Anharmonic zero-point energy of NCl₂

In dimensionless normal coordinates q ∈ ℝ³, without rotational and Coriolis terms, model NCl₂ by H = Σωᵢ(pᵢ² + qᵢ²)/2 + V₃ + V₄ + 0.006Σqᵢ⁶, with pᵢ = −i∂ᵢ. In cm⁻¹, ω₁ = 676 (N–Cl stretch), ω₂ = 666 (N–Cl stretch) and ω₃ = 320 (bend), and

V₃ = −13q₁³ − 22q₁²q₃ − 102q₁q₂² − 23q₂²q₃ − 6.5q₃³,
V₄ = −0.21q₁⁴ + 13q₁²q₂² + 0.51q₁²q₃² + 7.4q₁q₂²q₃ + 2.4q₂⁴ − 1.9q₂²q₃² + 0.26q₃⁴.

These are the leading terms, rounded, of a fit to B3LYP/def2-TZVPP gradients, and the sextic wall is added by hand. Bound the lowest eigenvalue E. All claims are about this model, not about experiment.

Bounds, including any figure marked "at least", are rounded outwards (lower ones down, upper ones up), and the threshold for t is rounded up. Widths and percentages come from the printed numbers.

The wall is needed. Without it, the potential along q = t(1, 0, 0) is 338t² − 13t³ − 0.21t⁴, negative beyond t = 19.8, so a wave packet moved out there has arbitrarily low energy.

The harmonic ground state has energy 831, plus ¾(−0.21 + 2.4 + 0.26) + ¼(13 + 0.51 − 1.9) = 4.74 from V₄ and 0.03375 from the wall. So E ≤ 835.77375. At second order, V₃'s mean slopes lower this by 70.5²/1352 + 32.25²/640 = 5.301, and its three-quantum states by 1.543 (1.295 from q₁q₂²). The result, 828.930, is no bound.

For polynomials Wᵢ(q), ‖(∂ᵢ + Wᵢ)ψ‖² ≥ 0 says that pᵢ² ≥ ∂ᵢWᵢ − Wᵢ². So E ≥ L if the potential plus Σωᵢ(∂ᵢWᵢ − Wᵢ²)/2 − L is a sum of squares. A semidefinite program finds W and Gram matrices of sizes 13 and 7, which are then made exact and checked. The slack is the distance from L to the best upper bound, 829.09, relative to the 6.68 by which the harmonic state lies above that.

terms in Wᵢ | coefficients | L | slack | time
linear | 7 | 655.2 | 2600% | 100 ms
linear, and qᵢ², qᵢ³ | 12 | 739.9 | 1340% | 100 ms
any quadratic (without qᵢ³) | 17 | 815.3 | 206% | 100 ms
cubic in qᵢ and one other mode | 30 | 827.1 | 30% | 80 ms
any cubic | 33 | 827.3 | 27% | 90 ms

Ritz's method gives E ≤ 830.53 with up to 2 quanta (10 states) and 829.09 with up to 4 quanta (35 states). Up to 14 quanta change none of these digits.

The last certificate's largest terms are

W₁ ≈ 0.999q₁ − 0.075 − 0.038q₂² − 0.023q₁q₃ − 0.019q₁²
W₂ ≈ 1.003q₂ − 0.113q₁q₂ − 0.025q₂q₃ + 0.003q₁²q₂ − 0.002q₂q₃²
W₃ ≈ 0.998q₃ − 0.072 − 0.02q₃² − 0.019q₂² − 0.019q₁²

To first order, −102q₁q₂² calls for 2·(−102)/2008 = −0.10 as the coefficient of q₁q₂ in W₂; the optimum has −0.11. The dual program is a relaxation: it minimizes the energy over moments of q that obey just these inequalities. The next table gives the fall in L when one Wᵢ alone is kept linear, and uncertified moments for linear W / cubic W / the best Ritz state.

mode | loss | ⟨q⟩ | ⟨q²⟩ | ⟨q⁴⟩
1 (676) | 63 | 0.045 / 0.104 / 0.103 | 0.652 / 0.516 / 0.514 | 47.49 / 0.65 / 0.80
2 (666) | 23 | 0 | 0.611 / 0.507 / 0.505 | 19.45 / 0.49 / 0.77
3 (320) | 11 | 0.064 / 0.102 / 0.101 | 0.738 / 0.515 / 0.514 | 44.66 / 0.79 / 0.80

Of the first row's slack, the second row (one-mode terms) removes 49%, and the fourth (those and pairs of modes) 98.9%. For this model of NCl₂, 827.3 ≤ E ≤ 829.09, a width of 0.22% of E. The harmonic value 831 is too high by at least 1.9, and the second-order one is not excluded. With the wall raised from 0.006, the same methods give [827.9, 829.2] (width 1.3) at 0.018 and [828.66, 829.42] (width 0.76) at 0.06.

Gaps and ratios use the printed bounds unless stated. Intermediate decimals and uncertified values are each rounded from full precision, but the second-order result uses the printed terms. The final lower bound is the row 'any cubic', and needs its whole certificate, not just the terms printed.